The ground-state spin of spins 1 on a 14-site fragment of the face-centred cubic lattice

All 14 sites have spin s = 1. H = Σ J Sᵢ·Sⱼ over 25 bonds:
J = 1 on 1–2, 1–3, 2–4, 2–5, 2–7, 3–5, 3–6, 4–5, 4–9, 5–7, 5–9, 5–10, 6–8, 6–10, 6–11, 7–9, 8–10, 8–13, 9–12, 10–11, 10–12, 10–13, 11–13, 12–14, 13–14
Without diagonalizing, which total spin from 0 to 14 has the least energy E(S)? M is the total Sᶻ.

Bounds, including those in the coupled state's steps, are rounded outwards (lower ones down, upper ones up). Differences and the percentage come from the printed bounds.

Lieb–Mattis fails on the loop 2–4–5–2, with its 3 antiferromagnetic bonds. A best collinear state turns 2, 3, 8, 9, 10, 11, 14 down and frustrates 4–5, 5–7, 8–10, 10–11, for an energy −25 + 2×4 = −17 and |M| = 0.

S(A) sums the spins on the sites A, and a ⊗ b → c gives the sizes of two spins and of their sum. In a coupled state Sᵢ acts as gᵢS(A) (projection theorem), with g = 1 at first. Joining A to B adds the energy K times the product S(A)·S(B), where K = Σ J gᵢgⱼ over the bonds between them:
  Align S(1,4,5,7) to 4: g = 1/4, inner bonds 2×1×1 = 2.
  Align S(8,10,11,14) to 4: g = 1/4, inner bonds 2×1×1 = 2.
  S(8,10,11,14) with S₁₃, 4 ⊗ 1 → 3: product (12 − 20 − 2)/2 = −5, K = 4×1×(1/4) = 1, energy −5; g scales by (20 − 5)/12 = 5/4 and −1/4.
  S₃ with S(8,10,11,13,14), 1 ⊗ 3 → 4: product (20 − 2 − 12)/2 = 3, K = 0, energy 0; g scales by (2 + 3)/20 = 1/4 and 3/4.
  S(3,8,10,11,13,14) with S₆, 4 ⊗ 1 → 3: product (12 − 20 − 2)/2 = −5, K = 1×(1/4) + 3×1×(15/64) = 61/64, energy −305/64; g scales by (20 − 5)/12 = 5/4 and −1/4.
  S(3,6,8,10,11,13,14) with S₉, 3 ⊗ 1 → 4: product (20 − 12 − 2)/2 = 3, K = 0, energy 0; g scales by (12 + 3)/20 = 3/4 and 1/4.
  S(1,4,5,7) with S₂, 4 ⊗ 1 → 3: product (12 − 20 − 2)/2 = −5, K = 4×1×(1/4) = 1, energy −5; g scales by (20 − 5)/12 = 5/4 and −1/4.
  S(3,6,8,9,10,11,13,14) with S₁₂, 4 ⊗ 1 → 3: product (12 − 20 − 2)/2 = −5, K = 1×(1/4) + 2×1×(225/1024) = 353/512, energy −1765/512; g scales by (20 − 5)/12 = 5/4 and −1/4.
  S(1,2,4,5,7) with S(3,6,8…14), 3 ⊗ 3 → 0: product (0 − 12 − 12)/2 = −12, K = 2×1×(75/256)×(5/16) + 3×1×(5/16)×(5/16) + 1×(1125/4096)×(5/16) > 0.561904, energy < −6.7428.
So min E ≤ 2×2 − 2×5 − 305/64 − 1765/512 − 6.7428 < −20.955, with S = 0. A matrix-product state certifies E(0) ≤ −22.8. Any sector with a lower bound above that is out.

Split H − 3.5M into solvable pieces, whose minima add up to a lower bound. M′ is a piece's own M:
  S₁·S₃ − 1.5M′ is least at 1 ⊗ 1 → 1: −1 − 1.5×1 = −2.5; likewise S₁₂·S₁₄
  0.5 S₃·S₅ − 0.5M′ is least at 1 ⊗ 1 → 0: 0.5×(−2) − 0.5×0 = −1; likewise S₁₀·S₁₂
  0.5 S₃·S₆ − 0.5M′ is least at 1 ⊗ 1 → 0: 0.5×(−2) − 0.5×0 = −1; likewise S₉·S₁₂
  0.5 S₂·S(1,4) − M′ is least at 1 ⊗ 2 → 1: 0.5×(−3) − 1×1 = −2.5; likewise S₂·S(1,7), S₁₃·S(8,14) and S₁₃·S(11,14)
  0.5 S₅·S(3,10) is least at 1 ⊗ 2 → 1: 0.5×(−3) = −1.5; likewise S₁₀·S(5,12)
  0.25 S₆·S(3,8) − 0.5M′ is least at 1 ⊗ 2 → 1: 0.25×(−3) − 0.5×1 = −1.25; likewise S₆·S(3,11), S₉·S(4,12) and S₉·S(7,12)
  0.25 S₆·S(8,11) − 0.5M′ is least at 1 ⊗ 2 → 1: 0.25×(−3) − 0.5×1 = −1.25; likewise S₉·S(4,7)
  0.25 S(2,4,5)² − 0.75M′ is least at spin 1: 0.25×2 − 0.75×1 = −0.25; likewise S(2,5,7)², S(8,10,13)² and S(10,11,13)²
  0.25 S(4,5,9)² − 0.75M′ is least at spin 1: 0.25×2 − 0.75×1 = −0.25; likewise S(5,7,9)², S(6,8,10)² and S(6,10,11)²
Bonds in several pieces get their full J: 2×0.5 = 1 on 1–2, 2–4, 2–5, 3–5, 4–5, 5–9, 5–10; 0.5 + 2×0.25 = 1 on 3–6, 4–9 (and bonds equivalent by symmetry). The pieces' fields total 1.5 + 2×1 = 3.5 on 1, 14; 2×1 + 2×0.75 = 3.5 on 2, 13; 1.5 + 4×0.5 = 3.5 on 3, 12; 1 + 2×0.75 + 2×0.5 = 3.5 on 4, 7, 8, 11; 4×0.75 + 0.5 = 3.5 on 5, 10; 2×0.75 + 4×0.5 = 3.5 on 6, 9. Subtract the squares' s(s+1) terms, 12. The sum is −2×2.5 − 2×1 − 2×1 − 4×2.5 − 2×1.5 − 4×1.25 − 2×1.25 − 4×0.25 − 4×0.25 − 12 = −43.5, so at M = S, E(S) ≥ −43.5 + 3.5S. That reaches −22.8 at S ≈ 5.91, and excludes S ≥ 6.

A moment bound minimizes ⟨H⟩ requiring only ⟨O†O⟩ ≥ 0 for spin polynomials O of a given degree, and that S² acts as S(S+1) in the moments used. Optimality adds two facts about a sector's lowest state: ⟨[H, Sᵢ·Sⱼ×Sₖ]⟩ = 0, and ⟨[O, [H, O]]⟩ ≥ 0 for O = Σ c Sᵢ·Sⱼ. Certified bounds on E(S) (costs are for S = 0), with a dash where one wasn't run:
S | multiplets | degree 1 (37 moments, <0.1 s) ≥ | degree 2 (1303, 2 s) ≥ | + optimality (1303, 3 s) ≥ | trial ≤
0 | 30,537 | −34.727 | −23.324 | −23.244 | −22.800
1 | 83,097 | −34.649 | −23.258 | −23.179 | −22.608
2 | 113,841 | −34.487 | −23.008 | −22.912 | −22.411
3 | 118,482 | −34.153 | −22.307 | – | –
4 | 102,102 | −33.329 | −20.962 | – | –
5 | 75,075 | −31.948 | −18.972 | – | –
The spins not listed are already excluded.

Degree 1 removes none; degree 2 removes S = 3, 4 and 5; optimality removes none. E(0) is enclosed to 0.444 (1.9% of 22.8). The bounds don't decide among S = 0, 1 and 2. The trial energy for S = 1 is 0.192 above that for 0, and E(1) is enclosed to 0.571.

Uncertified, symmetrized ⟨Sᵢ·Sⱼ⟩ at S = 0 in the last relaxation (trial state in brackets), for one bond of each symmetry class: −1.25 (−1.22) on 1–2, −1.46 (−1.43) on 1–3, −1.17 (−1.17) on 2–4, −0.52 (−0.57) on 2–5, −1.05 (−1.06) on 3–5, −1.08 (−1.06) on 3–6, −0.17 (−0.05) on 4–5, −1.20 (−1.19) on 4–9, −0.54 (−0.60) on 5–9, −1.30 (−1.28) on 5–10.